Two-dimensional H in a harmonic well, odd in x: finding a lower bound with a short, complete proof

An electron moves in the xz plane at distance r from a charge 1 fixed at the origin, and at distance ρ from the z axis. A harmonic trap centred on the origin has frequency 0.2 along z and 0 across. E is the lowest level that is odd in x. In atomic units
  H = −∇²/2 + V, with V = z²/50 − 1/r.
A large variational calculation gives a computed E, which guides the searches but is not used in the proofs. The task is to prove a lower bound without a basis set, and to find an upper bound.

The configurations are 0 ≤ ρ ≤ r, and V = −1/r + r²/50 − ρ²/50. The lowest state is unique and has no nodes beyond those that its symmetry forces, so it is χ times a function of r and ρ², where χ = x. As ∇²χ = 0, ∇²(χf) = χΔf, where Δf = ∇²f + 2∇χ·∇f/χ. Then, off the axis,
  |∇r|² = 1, |∇ρ|² = 1, ∇r·∇ρ = ρ/r, Δr = 3/r, Δρ = 2/ρ.

The local energy of φ = χ exp(−S) is
  W = Hφ/φ = V + ΔS/2 − |∇S|²/2.
For any state ψ of this form, integration by parts gives ⟨ψ|H − W|ψ⟩ = ∫|∇ψ − ψ∇φ/φ|²/2 ≥ 0, so E ≥ inf W (Barta's inequality). Here S must be finite inside the region. It may have cusps, but no kink across a line, which would add a delta function to W. To be checked by hand, the proof must be short, so allow at most 25 terms in the numerator of W minus a constant, as one fraction in r and ρ. Limits are for ε → 0⁺. Proved bounds are rounded outwards, the window comes from the printed bounds, and its percentage is rounded up.

A beam search adds simple terms to S one at a time, within that limit, with constants sized from the variational calculation. At each step it keeps up to three forms of S, judged by their gap to the computed E and the length of the numerator, and in all it tries about 180. The steps below retrace the start of the winning form, and show in hindsight that all but the last fall short of the final bound. Each new term is compared with others that are picked afterwards, from those that do clearly worse, or from the best few of those that are too long for the search.

Start with S = αr, for which
  W = (3α − 2)/(2r) − α²/2 + r²/50 − ρ²/50.
A search over simple configurations finds a few that bound inf W from above.
  At r = ε, ρ = 0 (at the origin, along the axis), εW tends to C₁ = 3α/2 − 1, which must not be negative.
  At r = 1/ε, ρ = 1/ε (far away, perpendicular to the axis), W tends to W₁ = −α²/2.
So inf W ≤ W₁ + C₁/2 = −α²/2 + 3α/4 − 1/2 = −7/32 − (4α − 3)²/32. Whatever the coefficients, that is at most −0.218.

Some candidates for a term βf, with all the coefficients optimized (computed):
  f | terms in the numerator | best β | inf W
  ρ²/(10 + ρ²) | 16 | no gain (meaning under about 1% of what is left to gain)
  ρ²/(5 + r) | 16 | −0.13 | −0.213
  ρ⁴/(5 + r)⁴ | 36 | no gain
  r² − ρ² | 6 | 0.025 | −0.205
Another candidate within the limit, r(r² − ρ²)/(1 + r), does better at this step. But the winning form has f = r² − ρ², for which Δf = 2, so that S = αr + β(r² − ρ²).
The winning form has two more terms, (r² − ρ²)/(5 + r) and ln(5 + r), which raise inf W to about −0.1855 (computed). But no short proof is found beyond this step, so stop here.
This step's optimum has α ≈ 0.678 and β ≈ 0.0250. To leave room to round the coefficients, aim for E ≥ −0.207.

Round the coefficients to fractions one at a time, optimizing the rest again. Repeat with larger denominators, and keep the shortest proof found. With S = 17r/25 + (r² − ρ²)/40,
  ∂S/∂r = 17/25 + r/20
  ∂S/∂ρ = −ρ/20
  ΔS = 51/(25r) + 1/20
Multiply W + 0.207 by D = 20000r, which is positive, one part at a time:
  D(V + 0.207) = −20000 + 4140r + 400r³ − 400rρ²
  DΔS/2 = 20400 + 500r
  D|∇S|²/2 = r(68 + 5r)² − 10ρ²(68 + 5r) + 25rρ²
    = 4624r + 680r² − 680ρ² + 25r³ − 25rρ²
  N = D(W + 0.207) = 400 + 16r − 680r² + 680ρ² + 375r³ − 375rρ²
Put ρ = rv, with r ≥ 0 and 0 ≤ v ≤ 1. Then
  N = 400 + 16r − 680r² + 375r³ + 680r²v² − 375r³v² = 40(1 − v²)(3 − 2r)² + 240r(1 − r)²(1 − v²) + 15r(1 − v²)(4 − 3r)² + 40 + 16r + 360v²
In the final forms, every term is a product of squares and of factors that are nonnegative in the allowed ranges, so W ≥ −0.207 everywhere, and E ≥ −0.207.

For an upper bound, try ψ = χP exp(−S), with S = αr and P a polynomial. With the parameters optimized (computed), a constant polynomial gives −0.1747.
For one more term in it, eight candidates are tried. The best, and a few of those that do clearly worse, would give:
  r: −0.1767
  r⁴: −0.1760
  r² − ρ²: −0.1817
Keep r² − ρ².

Take S = 5r/7 and P = 33 − (r² − ρ²). By the variational principle E ≤ ⟨WP² + |∇P|²/2⟩/⟨P²⟩, where ⟨X⟩ is the mean of X with weight |χ|² exp(−2S). Here
  W = V + ΔS/2 − |∇S|²/2 = 1/(14r) − 25/98 + r²/50 − ρ²/50
  P² = 1089 − 66r² + 66ρ² + r⁴ − 2r²ρ² + ρ⁴
  |∇P|²/2 = 2r² − 2ρ²
Averaged over directions with weight |χ|², ρ² → 3r²/4, ρ⁴ → 5r⁴/8 and ρ⁶ → 35r⁶/64. The radial integral has the weight r³, with r from 0 to ∞. Every integrand is then a polynomial times an exponential, and ∫rⁿ exp(−kr) = n!/kⁿ⁺¹.
With the exact means, ⟨P²⟩ ≈ 952.51 and ⟨WP² + |∇P|²/2⟩ ≈ −172.78, which proves E ≤ −0.1813.

Together, −0.207 ≤ E ≤ −0.1813, a window of 0.0257. The continuum for this symmetry starts at 0.1, so the state is bound, and the window is at most 9.2% of its binding energy.